Two electrons in a triple well, in one dimension

Two electrons (ħ = m = 1) move in the continuum on the whole line, in the potential v(x) = −2 exp(−(x + 2.5)²) − 2 exp(−x²) − 3 exp(−(x − 2.5)²). They have the softened Coulomb repulsion w(r) = 2/√(r² + 1). E is the lowest singlet, and E′ the lowest triplet.

Bounds, including those on v, orbital energies and Onsager's cost, are rounded outwards (lower ones down, upper ones up). Tabulated gaps and the percentage recovered come from the printed numbers.

Cutting the line at ±8 with Neumann conditions can only lower E, and v ≥ −0.001 outside. With one or two electrons out there, their repulsion dropped and the rest bounded as below, the energy is at least −2.010 − 0.001 = −2.011 or −2 × 0.001 = −0.002. So a lower bound for |x| < 8 holds on the whole line, up to −2.011.

Inside the cuts, orbitals 1 to 5 have energies of at least −2.010, −1.370, −1.119, −0.428, −0.052. Dropping w gives E ≥ −2 × 2.010 = −4.020.

Onsager: w is positive definite, so the two electrons with countercharges 0.5, 0.4 and 1 at −2.5, 0 and 2.5 have energy ≥ 0, self-terms included. In place of their repulsion, v gains 0.5w(|x + 2.5|) + 0.4w(|x|) + w(|x − 2.5|), at a cost of ½(2 + 0.5² + 0.4² + 1²)w(0) + 0.6w(2.5) + 0.5w(5) ≤ 4.052. The new levels inside the cuts give E ≥ 2 × 0.250 − 4.052 = −3.552, recovering 41% of w's effect (about 1.15).

A preliminary trial state gives E ≤ −2.86. Bazley's inequality w ≥ P[P(w + c)⁻¹P]⁻¹P − c holds for any projection P and shift c > 0. If P keeps the orbital products with energy under the cutoff −2.86 + c, all others stay at or above −2.86, and a finite matrix gives the bound. For the orbitals (1,1) alone, ⟨w⟩ ≈ 1.643 would become 1/0.4817 − 0.5 ≈ 1.576 at c = 0.5. The cutoff −2.36 keeps six singlets and gives −2.871. The best trial state's main configurations in the first eight orbitals have these uncertified weights.
orbitals | energy | in that matrix's lowest state | in the best trial state
(1,2) | −2.010 − 1.370 = −3.380 | 0.7280 | 0.7271
(1,3) | −2.010 − 1.119 = −3.129 | 0.2429 | 0.2433
(1,1) | −2 × 2.010 = −4.020 | 0.0229 | 0.0222
(2,2) | −2 × 1.370 = −2.740 | 0.0056 | 0.0053
(2,4) | −1.370 − 0.428 = −1.798 | left out | 0.0008
(2,3) | −1.370 − 1.119 = −2.489 | 0.0005 | 0.0005
(1,5) | −2.010 − 0.052 = −2.062 | left out | 0.0004
all others | – | 0.0001 | 0.0004

Rayleigh–Ritz with walls at ±8 gives upper bounds, and gaps are relative to w's effect, 1.15.
c | cutoff | Neumann states | lower | upper | gap | time
0.5 | −2.36 | 6 | −2.8708 | −2.8671 | 0.32% | 20 ms
1.5 | −1.36 | 15 | −2.86958 | −2.86938 | 0.017% | 20 ms
3 | 0.14 | 40 | −2.869529 | −2.869507 | 0.0019% | 30 ms
10 | 7.14 | 195 | −2.8695246 | −2.8695229 | 0.00015% | 50 ms
So −2.8695246 ≤ E ≤ −2.8695229. Even without w, the enclosures of the orbital energies would leave a gap of 7.4×10⁻⁷. The trial state has ⟨w⟩ ≈ 0.456 and largest natural occupations 1.154, 0.845, 0.001, under 0.001, with 0.84, 0.18 and 0.98 electrons nearest to x = −2.5, 0 and 2.5.

The same method encloses the other state.
state | bound without w (inside the cuts) | main orbitals and weight | lower | upper | minus E
lowest triplet | −3.380 | (1,2), 75% | −2.8668710 | −2.8668693 | [0.0026519, 0.0026553]

Other repulsions give:
w | E | E′ − E
0.2/√(r² + 1) | [−3.85522, −3.85521] | [0.53834, 0.53836]
0.5/√(r² + 1) | [−3.61345, −3.61344] | [0.38286, 0.38288]
1/√(r² + 1) | [−3.23030, −3.23028] | [0.13032, 0.13035]
3/√(r² + 1) | [−2.65132, −2.65131] | [0.00043, 0.00045]